Moment hierarchy for a compass–Heisenberg-type model on the boracite net, K = (−1, −1, −1), J = −0.3

Spins 1/2 with Pauli matrices σ = (X, Y, Z) sit on the infinite boracite net (four- and three-coordinated sites). Its 3D cell has seven sites (A, B, C, D1 to D4), and D3(−1,0,0) is D3 shifted by (−1,0,0) cells. Each cell's twelve bonds form three symmetry classes:
class 1, K₁ = −1: x-bonds A–D3(−1,0,0), A–D4; y-bonds A–D1, A–D2 (making four-arm stars)
class 2, K₂ = −1: x-bonds B–D3, B–D4(1,1,0); y-bonds B–D1(0,1,0), B–D2 (making four-arm stars)
class 3, K₃ = −1: x-bonds C–D1, C–D2(0,0,1); y-bonds C–D3, C–D4(1,0,1) (making four-arm stars)
H = Σ K σᵞᵢσᵞⱼ + J Σ σᵢ·σⱼ counts each bond once, with J = −0.3. Here γ is the bond's own axis. Bound the ground-state energy per site, e.

Bounds and proved ranges are rounded outwards (lower ends down, upper ends up), and a tiny safety margin can shift even round values. Gaps and percentages come from the printed numbers.

Let k₁, k₂, k₃ be the means of ⟨σᵞσᵞ⟩ over each class and c₁, c₂, c₃ those of ⟨σ·σ⟩ over each class. Then e = −(4/7)k₁ − (4/7)k₂ − (4/7)k₃ − (6/35)c₁ − (6/35)c₂ − (6/35)c₃. A symmetry that permutes the bonds' axes permutes X, Y and Z with them, by a rotation that includes time reversal if the permutation is odd. One bond is diagonal in Bell states, with levels 1.9, 0.7, −1.3, −1.3. Term by term, e ≥ −(12/7) × 1.3 > −2.2286.

Any state bounds e from above. These repeat a unit along the given cell vectors, perhaps with commuting or disjoint gates on top, so that interval arithmetic can evaluate them on the infinite lattice.
optimized unit | repeated by | e ≤
seven unentangled spins | (1,0,0) (0,1,0) (0,0,1) | −1.4008
seven spins with 12 commuting gates exp(−iθSᶻSᶻ), one a bond, in local axes | (1,0,0) (0,1,0) (0,0,1) | −1.4593
one 15-site and one 13-site cluster | (1,1,0) (1,0,−2) (1,−1,0) | −1.4447
one 15-site and one 13-site cluster joined by six 4-site and one 3-site gate | (1,0,1) (1,0,−1) (0,2,0) | −1.4679

The matrix ⟨P†Q⟩ over any list of operators is positive semidefinite in every state. A ground state averaged over symmetries keeps its energy, so entries can be equated under translations and 4 point operations, and many vanish or coincide by spin symmetries and time reversal. Optimizing over the remaining entries, or moments, is a semidefinite program, whose dual certificate is verified in interval arithmetic. Lists are centred on A, B, C and D1, with 1 included, and reach is the sum of an operator's sites' distances from the centre, in bonds. For example, with A, D4, D1, D3(−1,0,0) as sites 0 to 3, the matrix's real part includes
P \ Q | X₀ | X₁ | X₂ | iZ₀Y₂ | iZ₀Y₃
X₀ | 1 | k₁ | ⟨X₀X₂⟩ | k₁ | ⟨X₀X₂⟩
X₁ | k₁ | 1 | ⟨X₁X₂⟩ | 0 | 0
X₂ | ⟨X₀X₂⟩ | ⟨X₁X₂⟩ | 1 | −⟨Z₀Z₂⟩ | 0
iZ₀Y₂ | k₁ | 0 | −⟨Z₀Z₂⟩ | 1 | ⟨Y₂Y₃⟩
iZ₀Y₃ | ⟨X₀X₂⟩ | 0 | 0 | ⟨Y₂Y₃⟩ | 1

rung | operators added (how many at each centre) | moments | e ≥ | relative gap to −1.4679 | seconds
1 | X, Y, Z to reach 1 (15+15+15+12); H's own bond strings to reach 1 (12+12+12+9) | 39 | −1.6602 | 13% | <0.1
2 | X, Y, Z to reach 2 (39+39+39+39) | 186 | −1.6602 | 13% | <0.1
3 | other Pauli strings on bonds to reach 1 (24+24+24+18) | 186 | −1.5767 | 7.4% | 0.1
4 | products of spins two steps apart to reach 2 (126+126+126+108) | 1245 | −1.5437 | 5.2% | 1
5 | three-spin products to reach 2 (162+162+162+81) | 1245 | −1.5347 | 4.6% | 0.9
6 | other Pauli strings on bonds to reach 3 (72+72+72+72) | 3147 | −1.5241 | 3.8% | 10
Three-spin products live on connected triples.

Starting from rung 5's −1.5347, each group of operators is either dropped or extended by one shell, and the extensions' gains were used to choose rung 6:
operators | e ≥ if dropped | next reach (how many) | moments | e ≥ if extended
X, Y, Z | −1.5347 | not run | – | –
H's own bond strings | −1.5347 | 3 (36+36+36+36) | 2685 | −1.5324
other Pauli strings on bonds | −1.5347 | 3 (72+72+72+72) | 3147 | −1.5241
products of spins two steps apart | −1.5678 | not run | – | –
three-spin products | −1.5437 | not run | – | –
Dropping products of spins two steps apart costs most, 0.0331 or 50% of that rung's gap. Of the extensions that were run, that of other Pauli strings on bonds gains most, 0.0106 or 16% of that rung's gap. Adding other Pauli strings on bonds gained 0.0835 at first, but none of that is lost by dropping them now.

Rung 6 raises the −2.2286 found by hand to −1.5241, with a separate certificate that isn't printed. So −1.5241 ≤ e ≤ −1.4679, which is 0.0671 to 0.1233 below the unentangled state's −1.4008. Diagonalizing 14 sites with periods (1,1,0) (1,−1,0) (0,0,1) gives an uncertified −1.4964. Minimizing and maximizing a mean under rung 5 and e ≤ −1.4679 bounds it too.
symmetry-averaged mean | rung 6, uncertified | best trial state | proved range
k₁ | 0.620 | 0.584 | 0.476 to 0.680
k₂ | 0.623 | 0.584 | 0.479 to 0.680
k₃ | 0.581 | 0.550 | not run
c₁ | 0.944 | 0.945 | not run
c₂ | 0.938 | 0.944 | not run
c₃ | 0.929 | 0.948 | ≥ 0.590

At other values of J, rung 5 and a state with commuting gates, its repeating unit and angles chosen afresh for each row, give these bounds, beside some of the rung's uncertified means:
J | e ≥ | e ≤ | relative gap | c₁ | c₂ | c₃
−0.9 | −2.5252 | −2.4546 | 2.9% | 0.98 | 0.98 | 0.98
−0.7 | −2.1908 | −2.1197 | 3.4% | 0.97 | 0.97 | 0.97
−0.5 | −1.8597 | −1.7874 | 4.0% | 0.96 | 0.96 | 0.95
−0.1 | −1.2248 | −1.1383 | 7.6% | 0.88 | 0.86 | 0.83
0.1 | −1.0095 | −0.9423 | 7.1% | 0.38 | 0.41 | 0.35
0.5 | −0.8572 | −0.8571 | 0.012% | −0.33 | −0.33 | −0.33